The order of the low levels of Be₂H⁷⁺ (line with spacings R and 2R, R = 0.8 bohr)

Two electrons move in the continuum around fixed nuclei: Be(1), H and Be(2) lie on a line in that order, with spacings R and 2R, where R = 0.8. In atomic units Ĥ = h₁ + h₂ + 1/r₁₂, with h = −∇²/2 − 4/r_Be(1) − 1/r_H − 4/r_Be(2). Energies omit the nuclear repulsion, 4/0.8 + 4/1.6 + 16/2.4 ≈ 14.167. The point group is C∞v, of whose rotations about the z axis only multiples of 45° are used to sort the states. Levels are numbered 1¹Σ⁺, 2¹Σ⁺, … in each sector. How much of their order can be proved?

Bounds are rounded outwards (lower ones down, upper ones up). Gaps come from the printed numbers.

The states of h below −2.52 are counted by the eigenvalues above 1 of its Birman–Schwinger kernel. Expanding that in 1518 Sturmians, with a bound on the rest, shows that eigenvalue number 18 is at most 0.965, so there are only 17: 7×σ + 4×π + δ. Gaussian orbitals |i⟩ approximate those, and 4×σ + 2×π more allow for correlation. Bounds on their residuals prove h ≥ Σ eᵢ|i⟩⟨i| − 2.52(1 − P), where P projects on all 25. These are the main ones used below, with their radius about the centre of charge, their mean inverse distance from each kind of centre (which shows where they sit) and their e:

orbital | √⟨r²⟩ | ⟨1/r_Be(1)⟩ | ⟨1/r_H⟩ | ⟨1/r_Be(2)⟩ | e
1σ | 1.20 | 3.97 | 1.32 | 0.43 | −10.965
2σ | 1.30 | 0.42 | 0.63 | 3.99 | −10.306
3σ | 0.920 | 1.13 | 1.73 | 0.76 | −5.932
1π | 1.40 | 0.94 | 0.94 | 0.58 | −4.659

Without repulsion a configuration has its bare energy, the sum of its e. A state with an electron outside P is only known to lie above −10.965 − 2.52 = −13.485, a ceiling on every bound from these orbitals. Bazley's projection restores part of the repulsion: by Cauchy–Schwarz, 1/r₁₂ is at least the operator that is (Q r₁₂ Q)⁻¹ on a set Q of configurations and 0 elsewhere, so that replacement lowers every level. Here Q holds all 625 products, and the true Ĥ in the same space gives upper bounds (10 s). Each gap is relative to the level's distance below the one-electron ion at −10.958.

level | leading configuration (uncertified) | its bare energy | lower | upper | gap
1¹Σ⁺ | 1σ 2σ over 99% | −10.965 − 10.306 = −21.271 | −20.844 | −20.833 | 0.11%
1³Σ⁺ | 1σ 2σ over 99% | −10.965 − 10.306 = −21.271 | −20.844 | −20.832 | 0.12%
2¹Σ⁺ | (1σ)² 98% | −10.965 − 10.965 = −21.930 | −19.833 | −19.576 | 3.0%
3¹Σ⁺ | (2σ)² 98% | −10.306 − 10.306 = −20.612 | −18.515 | −18.259 | 3.5%
2³Σ⁺ | 1σ 3σ 98% | −10.965 − 5.932 = −16.897 | −16.042 | −16.014 | 0.55%
4¹Σ⁺ | 1σ 3σ 94% | −10.965 − 5.932 = −16.897 | −15.917 | −15.839 | 1.6%
3³Σ⁺ | 2σ 3σ 99% | −10.306 − 5.932 = −16.238 | −15.576 | −15.560 | 0.35%
5¹Σ⁺ | 2σ 3σ 97% | −10.306 − 5.932 = −16.238 | −15.530 | −15.500 | 0.66%
1³Π | 1σ 1π 79% | −10.965 − 4.659 = −15.624 | −14.914 | −14.895 | 0.48%
1¹Π | 1σ 1π 72% | −10.965 − 4.659 = −15.624 | −14.892 | −14.868 | 0.61%
2³Π | 2σ 1π 94% | −10.306 − 4.659 = −14.965 | −14.461 | −14.450 | 0.32%
2¹Π | 2σ 1π 93% | −10.306 − 4.659 = −14.965 | −14.458 | −14.446 | 0.34%

The same calculation puts every other level at −14.382 or above, so exactly 5·1 + 2·2 + 3·3 + 2·6 = 30 states lie lower, counting each level's spin and spatial degeneracy. The proved order is {1¹Σ⁺, 1³Σ⁺} < 2¹Σ⁺ < 3¹Σ⁺ < 2³Σ⁺ < 4¹Σ⁺ < 3³Σ⁺ < 5¹Σ⁺ < 1³Π < 1¹Π < {2³Π, 2¹Π}, with overlapping enclosures in braces. Repulsion puts 1³Σ⁺ below 2¹Σ⁺, although 1σ 2σ starts 0.659 above (1σ)².

Separate Temple–Lehmann bounds with correlated Gaussians narrow 1¹Σ⁺ to [−20.8341892, −20.8341157], 1³Σ⁺ to [−20.8336371, −20.8336246] and 1³Π to [−14.90399, −14.89736]. That sharpens the order to 1¹Σ⁺ < 1³Σ⁺ < 2¹Σ⁺ < 3¹Σ⁺ < 2³Σ⁺ < 4¹Σ⁺ < 3³Σ⁺ < 5¹Σ⁺ < 1³Π < 1¹Π < {2³Π, 2¹Π}.

Where one configuration makes up at least half of both a triplet and a singlet of the same symmetry, the best of these enclosures test Hund's rule. The means are those of the pure configuration in each spin:

configuration | levels | ⟨r₁₂⟩ | ⟨1/r₁₂⟩ | singlet − triplet | lower level
1σ 2σ | 1³Σ⁺, 1¹Σ⁺ | 2.39, 2.39 | 0.429, 0.432 | [−0.0005646, −0.0004786] | singlet
1σ 3σ | 2³Σ⁺, 4¹Σ⁺ | 1.29, 1.21 | 0.917, 1.15 | [0.097, 0.203] | triplet
2σ 3σ | 3³Σ⁺, 5¹Σ⁺ | 1.65, 1.62 | 0.695, 0.769 | [0.030, 0.076] | triplet
1σ 1π | 1³Π, 1¹Π | 1.45, 1.39 | 0.859, 0.980 | [0.00536, 0.03599] | triplet
2σ 1π | 2³Π, 2¹Π | 2.07, 2.05 | 0.564, 0.591 | [−0.008, 0.015] | undecided